12 + 7 + 4 unequal charges on the sphere S³ with the Yukawa repulsion exp(−2r)/r

23 classical particles lie on the unit sphere in ℝ⁴: 12 of kind A with charge q = 1, 7 of kind B with charge q = 2 and 4 of kind C with charge q = 3. A pair at chord distance r has the energy qq′ times exp(−2r)/r. Enclose the lowest total energy E₀.

Bounds are rounded outwards (lower ones down, upper ones up). Unless stated otherwise, gaps come from the printed bounds.

Write exp(−2r)/r as f(t), with t = x·y = 1 − r²/2. The zonal polynomials of S³ are P₁ = t, P₂ = (4t² − 1)/3, P₃ = 2t³ − t, P₄ = (16t⁴ − 12t² + 1)/5, … By the addition theorem, Σ_ij z_i z_j P_k(t_ij) ≥ 0 for any weights z.

First take z = q. Then any h = Σ c_k P_k ≤ f with c₁, c₂, … ≥ 0 gives E₀ ≥ [1444c₀ − 76h(1)]/2, as Σq = 38 and Σq² = 76. That is the Delsarte–Yudin problem for M = 19 equal particles. If their low multipoles vanished, a particle's partners would have Σ t^j = M⟨t^j⟩ − 1, with the uniform average ⟨t^j⟩, that is −1, 3.75, −1, 1.375, −1, … The best h of degree m touches f at the nodes t of their Gauss or Radau rule, with weights w, and proves 38 Σ w f. The table uses the unrounded t and w.
m | t (w) | f(t) | lower bound
1 | −1/18 (18) | 0.03765 | 25.7
2 | −1 (3.37), 0.162 (14.63) | 0.009158, 0.05796 | 33.40
3 | −0.563 (7.98), 0.349 (10.02) | 0.01647, 0.08941 | 39.03
4 | −1 (0.9), −0.424 (8.36), 0.393 (8.74) | 0.009158, 0.02028, 0.1003 | 40.07

A single h touches f at the same t for all pairs, whatever their charges. Instead give pairs of the kinds a and b their own h_ab = c_ab + Σ G_k[a, b] P_k ≤ f. If the matrices G_k are positive semidefinite, each multipole term T_k = ½ Σ_ij q_i q_j G_k[a_i, a_j] P_k(t_ij) is nonnegative, and E is a constant plus Σ_pairs qq′(f − h_ab) + Σ T_k. A certificate of degree 3, checked in interval arithmetic, is
h_AA = 0.07658 + 0.1619 P₁ + 0.1378 P₂ + 0.0894 P₃
h_AB = 0.07548 + 0.149 P₁ + 0.1216 P₂ + 0.0678 P₃
h_AC = 0.07374 + 0.1386 P₁ + 0.108 P₂ + 0.0538 P₃
h_BB = 0.0735 + 0.1372 P₁ + 0.1074 P₂ + 0.0515 P₃
h_BC = 0.0713 + 0.1276 P₁ + 0.0953 P₂ + 0.0408 P₃
h_CC = 0.06892 + 0.1187 P₁ + 0.0847 P₂ + 0.0324 P₃
The G_k pass an exact positivity test, with determinants 2.4×10⁻¹⁰, 7.3×10⁻¹⁰, 1.7×10⁻¹⁰. The constant is qq′c_ab for each pair, less ½q² Σ_k G_k[a, a] for each particle:
E₀ ≥ 66 × 0.07658 + 168 × 0.07548 + 144 × 0.07374 + 84 × 0.0735 + 168 × 0.0713 + 54 × 0.06892 − 6 × 0.3891 − 14 × 0.2961 − 18 × 0.2358 = 39.50316.

Semidefinite programs give the best certificates. The middle columns are the dual optimum's nearest shell with at least 0.05 partners, as t (partners), and are uncertified.
degree | A around A | A around B | A around C | B around B | B around C | C around C | lower bound | seconds
1 | −0.003 (11) | −0.029 (12) | −0.056 (12) | −0.057 (6) | −0.083 (7) | −0.11 (3) | 25.8 | 0.1
2 | 0.244 (9.13) | 0.202 (10.26) | 0.161 (8.65) | 0.158 (4.36) | 0.116 (6.02) | 0.073 (2.74) | 33.56 | 0.2
3 | 0.479 (6.29) | 0.411 (5.09) | 0.346 (7.63) | 0.341 (4.68) | 0.273 (3.46) | 0.202 (1.98) | 39.51 | 0.2
4 | 0.566 (4.71) | 0.476 (5.08) | 0.387 (5.67) | 0.383 (2.61) | 0.294 (4.66) | 0.204 (1.37) | 40.871 | 0.2
6 | 0.589 (3.63) | 0.491 (4.61) | 0.422 (6.19) | 0.379 (3.93) | 0.305 (2.73) | 0.229 (2.21) | 41.220 | 0.3
10 | 0.588 (3.52) | 0.492 (4.94) | 0.42 (5.9) | 0.386 (2.74) | 0.312 (3.91) | 0.237 (1.29) | 41.245 | 0.8
18 | 0.588 (3.52) | 0.492 (4.94) | 0.42 (5.9) | 0.386 (2.74) | 0.312 (3.91) | 0.237 (1.29) | 41.245 | 1.4

The best of 800 numerical descents has its nearest pairs in these ranges (up to four in a row).
pairs | t (partners) | energy of all such pairs
A around A | 0.66 to 0.46 (4.17), 0.02 (0.5), −0.05 to −0.24 (3), −0.31 (0.17) | 5.505
A around B | 0.58 to 0.45 (3.57), 0.36 to 0.33 (0.43), 0.27 to 0.2 (0.57), 0.11 to 0.09 (0.57) | 11.064
A around C | 0.49 to 0.35 (4.75), 0.22 (0.25), −0.08 to −0.28 (3.5), −0.37 to −0.45 (2) | 8.646
B around B | 0.43 to 0.31 (2.86), −0.24 to −0.36 (1.14), −0.51 to −0.6 (1.43), −0.87 to −0.88 (0.57) | 4.789
B around C | 0.36 to 0.19 (4.25), −0.45 to −0.47 (1), −0.6 to −0.62 (1), −0.68 to −0.7 (0.75) | 9.131
C around C | 0.26 to 0.23 (1.5), −0.56 to −0.58 (1.5) | 2.327
So 41.245 ≤ E₀ ≤ 41.462. Relative to the upper bound, the gap is 3.4% with a single h of degree 4, and with matrices 38% at degree 1, 19% at 2, 4.7% at 3, 1.4% at 4, 0.58% at 6, 0.52% at 10 and 0.52% at 18.

From unrounded values, the last gap comes from f − h on AB pairs (25%), T₆ (13%), T₅ (12%), f − h on AC pairs (10%) and other terms, each no larger (40% in all). In the degree-18 certificate, the top eigenvectors of G₁, G₂, …, times the charges, weight a C 2.43, 2.09, 1.61, 0.97, 0.14, −1.09 times as much as an A, against the charge ratio 3.